18 electrons in a three-dimensional parabolic dot

N = 18 electrons have H = Σ½(pᵢ² + rᵢ²) + ΣV(rᵢⱼ) on ℝ³, in oscillator units, with V = 1/r for each of 153 pair distances r. This is Hooke's atom with ω = 1 in atomic units. E is the ground-state energy.

Bounds are rounded outwards (lower ones down, upper ones up), and the constants in the Onsager bound in the safe direction. Gaps come from the printed numbers.

Filling shells gives 2 × 1.5 + 6 × 2.5 + 10 × 3.5 = 53 for V = 0, of which 51.5 is internal. Keeping fractions x of the internal kinetic energy and y of the trap leaves 51.5√(xy).

Tangent: convexity in r² gives 1/r ≥ 3/(2 × 3.1) − r²/(2 × 3.1³). Over 153 pairs that uses 18 × 1/3.1³ = 0.60421 of the trap, so E ≥ 1.5 + 51.5√0.39579 + 229.5/3.1, at least 107.93.

Pairs: give them 0.2 of the kinetic energy and 0.7 of the trap, as 0.4p²/18 + 0.7r²/36 + 1/r each. Its levels are certified to be at least 0.5447 if even and 0.5499 if odd, and the Young diagram [2⁹] allows the most even pairs, (153 − 63)/2 = 45. So E ≥ 1.5 + 51.5√(0.8 × 0.3) + 45 × 0.5447 + 108 × 0.5499 ≥ 110.63. Giving them everything, as Hall and Post do, yields 107.85.

Onsager: centre a countercharge 18 on the centre of mass, ρ = 0, filling a ball of radius 3.05. Its potential is at least 27(1 − ρ²/27.9075)/3.05, and its self-energy is 194.4/3.05. Spreading each electron in a ball of radius 3.05/∛18 costs at most 0.9∛18/3.05. As field energy is positive, ΣV + 0.63442 × ½Σρᵢ² ≥ 1 × (95.606 − 13.921) up to rounding, so E ≥ 1.5 + 51.5√0.36558 + 81.685, at least 114.32.

From above, average the C(12, 10) determinants of least quanta at internal frequency Ω. By relative quanta q, with 1/r in units of √(Ω/2π):
q | pairs | ⟨1/r⟩ | product
0 | 3447/176 | 2 | 39.170
1 | 1641/22 | 4/3 | 99.455
2 | 1839/88 | 7/6 | 24.381
3 | 375/11 | 1 | 34.091
4 | 675/176 | 11/12 | 3.516
The sum is 200.613, so the energy is 1.5 + 25.75(Ω + 1/Ω) + 80.033√Ω, and Ω = 0.57 gives E ≤ 121.78.

Relative to the shift 121.78 − 53, the gaps are 20% for the tangent, 16% for pairs and 11% for Onsager, so 114.32 ≤ E ≤ 121.78.

For other N:
N | free | tangent point | tangent bound | radius | Onsager | Ω | upper
9 | 21.5 | 2.65 | 36.24 | 2.6 | 37.02 | 0.66 | 40.09
17 | 49.5 | 3.05 | 98.77 | 3 | 104.29 | 0.58 | 111.26
19 | 56.5 | 3.15 | 117.36 | 3.1 | 124.68 | 0.56 | 132.65
36 | 132 | 3.7 | 327.09 | 3.65 | 358.25 | 0.48 | 375.74